Young-diagram inequalities for the SU(5) J₁–J₄ chain

For each n ∈ ℤ, the site aₙ has five states (colours), P swaps two sites, and

H = Σₙ [2 P(aₙ, aₙ₊₁) + P(aₙ, aₙ₊₄)].

Bound the ground-state energy per site, e, in exact rationals.

Bounds are rounded outwards (lower ones down, upper ones up), but values after ≈ are rounded to the nearest. The gap and percentages come from the printed bounds.

Averaged over n, let x = ⟨P(aₙ, aₙ₊₁)⟩ and y = ⟨P(aₙ, aₙ₊₄)⟩, so that e = 2x + y. A block here is two groups of sites, with one coupling inside each and one between them. The sum P(A) of all swaps in a group equals Σ(column − row) over the boxes of its Young diagram, which has at most five rows and is written by row lengths. The swaps across are P(A; B) = P(A ∪ B) − P(A) − P(B), and α⊗β → γ gives the diagrams of A, B and A ∪ B. A block's lowest level is a linear inequality on the means, and a linear program combines these.

Single bonds give x ≥ −1 and y ≥ −1, so e ≥ −2 − 1 = −3. Such blocks of three, four, five or six gain nothing in x and y alone.

Bring in the uncoupled p = ⟨P(aₙ, aₙ₊₃)⟩, which must cancel in the end:
- 2P(a₂, a₅; a₁) − P(a₂, a₅) is least for [11]⊗[1] → [111], at 2(−3 + 1) − (−1) = −3, tied with [2]⊗[1] → [21], so 2x + 2y − p ≥ −3.
- P(a₁, a₃, a₅, a₆; a₂, a₄) − P(a₂, a₄) is least for [1111]⊗[2] → [21111], at (−9 + 6 − 1) − 1 = −5, tied with [211]⊗[11] → [21111], [211]⊗[2] → [2211] and [22]⊗[2] → [222], so 4x + y + 2p ≥ −5.
Then e = (2/5)x + (2/5)(2x + 2y − p) + (1/5)(4x + y + 2p) ≥ −2/5 − 6/5 − 1 = −13/5 = −2.6. An optimal point is x = −1, y = −3/5, p = −1/5.

Bring in the uncoupled q = ⟨P(aₙ, aₙ₊₂)⟩ and r = ⟨P(aₙ, aₙ₊₅)⟩, which must cancel in the end:
- P(a₁, a₃, a₄, a₆; a₂, a₅) − P(a₂, a₅) is least for [1111]⊗[2] → [21111], at (−9 + 6 − 1) − 1 = −5, tied with [211]⊗[11] → [21111], [211]⊗[2] → [2211] and [22]⊗[2] → [222], so 4x + 2y − p + 2q ≥ −5.
- 3P(a₁, a₃, a₆; a₂) − P(a₁, a₃, a₆) is least for [111]⊗[1] → [1111], at 3(−6 + 3) − (−3) = −6, tied with [21]⊗[1] → [211] and [3]⊗[1] → [31], so 6x + 3y − p − q − r ≥ −6.
- 3P(a₁, a₃, a₅; a₂, a₄, a₆) − P(a₁, a₃, a₅) − P(a₂, a₄, a₆) is least for [111]⊗[21] → [21111], at 3(−9 + 3 − 0) − (−3) − 0 = −15, tied with [21]⊗[111] → [21111], [21]⊗[21] → [2211] and [3]⊗[3] → [33], so 15x − 2y + 9p − 4q + 3r ≥ −15.
- 2P(a₂, a₃, a₅, a₆; a₁, a₇) + P(a₂, a₃, a₅, a₆) is least for [1111]⊗[2] → [21111], at 2(−9 + 6 − 1) + (−6) = −14, tied with [211]⊗[11] → [21111], so 6x + 5y + 2p + 5q + 4r ≥ −14.
Then e = (37/1233)(4x + y + 2p) + (2/1233)(4x + 2y − p + 2q) + (98/411)(6x + 3y − p − q − r) + (10/1233)(15x − 2y + 9p − 4q + 3r) + (22/411)(6x + 5y + 2p + 5q + 4r) ≥ −185/1233 − 10/1233 − 196/137 − 50/411 − 308/411 = −337/137 ≈ −2.4599. An optimal point is x = −107/137, y = −123/137, p = −67/137, q = −39/137, r = −83/137.

All two-group blocks of up to six among nine consecutive sites, with 8 unknowns, give e ≥ −2.4247 from 8 inequalities, a separate certificate that is not printed. The uncoupled p, q and r were picked with hindsight, by trying subsets of the means in this program's certificate.

From above, take products of antisymmetrized blocks. A swap is −1 inside one, and between blocks its mean is the chance of equal colours. Periods of 1, 2, 3, 4 and 5 sites were searched.
- Single sites, repeated every three sites: give colour 1 to a₁, colour 2 to a₂ and colour 3 to a₃. Then x = 0 and y = 0, so e ≤ 0.
- Pairs, repeated every five sites: antisymmetrize a₂a₃ in colours {1, 2} and a₄a₅ in colours {3, 4}; give colour 5 to a₁. Then x = (3×0 − 2×1)/5 = −2/5 and y = (3×0 + 2×1/2)/5 = 1/5, so e ≤ −3/5 = −0.6.
- Up to five sites, repeated every five sites: antisymmetrize a₁a₂a₃a₄a₅ in a singlet. Then x = (−4×1 + 1/5)/5 = −19/25 and y = (−1 + 4×1/5)/5 = −1/25, so e ≤ −39/25 = −1.56.

Numerically, weighted clusters of 7 sites certify e ≥ −2.212 (0.2 s), and a matrix-product state of bond dimension 32 certifies e ≤ −1.701 (21 s). The gap between the rational bounds −2.4247 (from all two-group blocks) and −39/25 is 0.865, about 38% of the best upper bound's depth below the infinite-temperature energy of 0.6.

The matrix-product state has x = −0.812, y = −0.078, p = −0.183, q = −0.395 and r = 0.130 (uncertified).